H in a slab of width 11 and in a magnetic field of 0.1, m = −1: a two-sided bound from Temple's inequality, and the terms that raise the lower bound

An electron moves at distance r from a nucleus of charge 1 fixed at the origin. A magnetic field of strength 0.1 is parallel to z. In the symmetric gauge, and with spin left out, it adds 0.1²/8 times the squared distance from the axis, and 0.1/2 times the angular momentum about it. A hard wall confines it to −3 ≤ z ≤ 8. E is the lowest level with angular momentum −1 about the z axis. In atomic units
  H = −∇²/2 + V, with V = −1/r + (r² − z²)/800 − 1/20.
The task is to bound E from both sides, without a basis set. Proved bounds are rounded outwards at each step, starting from unrounded values. The window and the final percentages come from the printed energies, and a number after “at most” is rounded up.

The configurations are |z| ≤ r with −3 ≤ z ≤ 8. The lowest state is unique and has no nodes beyond those that its symmetry forces, so it is χ times a function of r and z, where χ = x − iy. As ∇²χ = 0, ∇²(χf) = χΔf, where Δf = ∇²f + 2∇χ·∇f/χ. Then
  |∇r|² = 1, |∇z|² = 1, ∇r·∇z = z/r, Δr = 4/r, Δz = 0.

Let E₁ be the next level among states of this form, or the start of their continuum if there is none. On these states (H − E)(H − E₁) ≥ 0, as no level lies between. For a trial state with mean ⟨H⟩ < E₁ and variance σ² = ⟨H²⟩ − ⟨H⟩², that gives
  ⟨H⟩ − σ²/(E₁ − ⟨H⟩) ≤ E ≤ ⟨H⟩ (Temple's inequality).
E₁ may be replaced by a proved lower bound that is still above ⟨H⟩, but not by a variational estimate, which is too high. So first bound E₁ from below.

Leaving out the wall can only lower each level. Share the kinetic energy between K = −κ∇²/2 − 1/r and L = −η²∇²/2 + (r² − z²)/800 − 1/20, with κ + η² = 1.
Take K first. This is hydrogen-like, with levels −1/(2κn²), and among all states with this angular momentum about the axis there is one with n = 2 below those with n = 3. So its two lowest levels are at least K₀ = −1/(8κ) and K₁ = −1/(18κ).
Now take L. This is an oscillator with frequencies 0.05η across the axis and 0 along it, whose potential is lowest at −0.05. Motion along the axis is free, so the spectrum is continuous from its lowest point. So its two lowest levels are at least L₀ = 0.1η − 0.05 and L₁ = 0.1η − 0.05.
By Weyl's inequality, E₁ is at least K₁ + L₀ and at least K₀ + L₁. Scan η from 0 to 0.95 in steps of 0.05. Some of the results, including the best, are:
  η | K₁ + L₀ | K₀ + L₁
  0 | −0.106 | −0.175
  0.3 | −0.082 | −0.158
  0.6 | −0.077 | −0.186
  0.9 | −0.253 | −0.618
  0.5 | −0.075 | −0.167
The best is η = 0.5, which proves E₁ ≥ −0.075.

So use E₁ ≥ −0.075. Now take ψ = χwP exp(−S), where w = 24 + 5z − z² vanishes on the wall. For any function g,
  H(χg exp(−S)) = χ(Wg + ∇S·∇g − Δg/2) exp(−S), with W = V + ΔS/2 − |∇S|²/2.
The variance is the mean square of Hψ/ψ − ⟨H⟩, the deviation of the local energy. Each round shows how much of it lies in a few regions, but chooses its term by scanning a fixed list of 15 terms for P and 3 for S, with S limited to three terms in all. A constant in a denominator is tried at two values, and the better is used. Terms are ranked by the lower bound that they give. The best term, one of the next four, the one with the lowest ⟨H⟩ and a few drawn at random are shortlisted and optimized more thoroughly, and the best of them is kept. A large variational calculation, which is no part of the proof, is done first to set the regions and the constants, to measure gains and to judge when to stop.
The tables below are only computed. Those of the shortlists use unrounded values, and leave out near-ties with the best. For each state that is kept, P is optimized again after S is rounded, and ⟨H⟩ and σ² are enclosed by quadrature with rigorous error bounds.

Start with S = 0.52r and P = 1.
Then ⟨H⟩ ≈ −0.11872 and σ² ≤ 0.00237. Temple's correction is at most 0.00237/0.0437 ≤ 0.0543, which proves −0.1731 ≤ E ≤ −0.1187.

Round 1. Of four regions, which may overlap, those with the most variance are:
  region | probability | share of σ² | mean deviation there
  r > 6.8 | 14% | 27% | 0.037
  z < −1.1 | 6% | 53% | −0.09
  z > 3.8 | 6% | 14% | −0.047
With all the parameters optimized again for each shortlisted term:
  term | its coefficient | ⟨H⟩ | σ² | lower bound
  r² − z² in S | 0.019 | −0.12299 | 0.00117 | −0.1474
  1/(10 + r) in P | −5.7 | −0.11966 | 0.00223 | −0.1696
  z² in S | −0.024 | −0.12086 | 0.00115 | −0.1460
  z³ in P | 0.0024 | −0.11949 | 0.00218 | −0.1684
  rz² in P | 0.0037 | −0.11987 | 0.00166 | −0.1569
  rz in P | no gain (meaning under about 1% of what is left to gain)
Keep z² in S, although r² − z² in S gives a lower ⟨H⟩. Rounded, S = 0.54r − 0.023z² and P = 1.
Then ⟨H⟩ ≈ −0.12081 and σ² ≤ 0.00116. Temple's correction is at most 0.00116/0.0458 ≤ 0.0254, which proves −0.1463 ≤ E ≤ −0.1208.

Round 2. Of four regions, which may overlap, those with the most variance are:
  region | probability | share of σ² | mean deviation there
  r > 6.8 | 15% | 35% | 0.039
  z < −1.1 | 5% | 48% | −0.06
  z > 3.8 | 12% | 17% | 0.022
With all the parameters optimized again for each shortlisted term:
  term | its coefficient | ⟨H⟩ | σ² | lower bound
  z³/r in P | −0.0066 | −0.12112 | 0.00107 | −0.1442
  r² in P | −0.0046 | −0.12217 | 7.68×10⁻⁴ | −0.1384
  r² − z² in S | 0.011 | −0.12261 | 7.00×10⁻⁴ | −0.1373
  r³ in P | −0.00031 | −0.12190 | 8.26×10⁻⁴ | −0.1395
  1/(5 + r − z) in P | −2.1 | −0.12335 | 7.25×10⁻⁴ | −0.1383
  z/(10 + r) in P | −0.89 | −0.12289 | 7.93×10⁻⁴ | −0.1395
Keep r² − z² in S, although 1/(5 + r − z) in P gives a lower ⟨H⟩. Rounded, S = 0.46r − 0.018z² + 0.011(r² − z²) and P = 1.
Then ⟨H⟩ ≈ −0.12244 and σ² ≤ 7.08×10⁻⁴. Temple's correction is at most 7.08×10⁻⁴/0.0474 ≤ 0.0150, which proves −0.1375 ≤ E ≤ −0.1224.

Round 3. Of four regions, which may overlap, those with the most variance are:
  region | probability | share of σ² | mean deviation there
  r < 2 | 6% | 21% | −0.030
  z < −1.1 | 5% | 52% | −0.054
  z > 3.8 | 12% | 13% | 0.025
With all the parameters optimized again for each shortlisted term:
  term | its coefficient | ⟨H⟩ | σ² | lower bound
  z/(10 + r) in P | −1.1 | −0.12524 | 1.88×10⁻⁴ | −0.1290
  z in P | −0.068 | −0.12513 | 2.52×10⁻⁴ | −0.1302
  z³ in P | −0.00043 | −0.12256 | 6.79×10⁻⁴ | −0.1368
  rz² in P | no gain
  r²z² in P | −0.000023 | −0.12246 | 6.98×10⁻⁴ | −0.1372
  rz in P | −0.0047 | −0.12348 | 5.88×10⁻⁴ | −0.1356
Keep z/(10 + r) in P. Rounded, S = 0.47r − 0.022z² + 0.014(r² − z²) and P = 1 − z/(10 + r).
Then ⟨H⟩ ≈ −0.125228 and σ² ≤ 1.91×10⁻⁴. Temple's correction is at most 1.91×10⁻⁴/0.0502 ≤ 0.00381, which proves −0.12904 ≤ E ≤ −0.12522.
In one more round, the best term closes less than a fifth of the gap from the last table's best bound to the large calculation's E, so stop here.

The window is 0.0038 wide. The large variational calculation gives E ≈ −0.12542 and E₁ ≤ 0.008 (computed). So 95% of the window lies below E, and a better bound on E₁ could cut Temple's correction by at most 63%.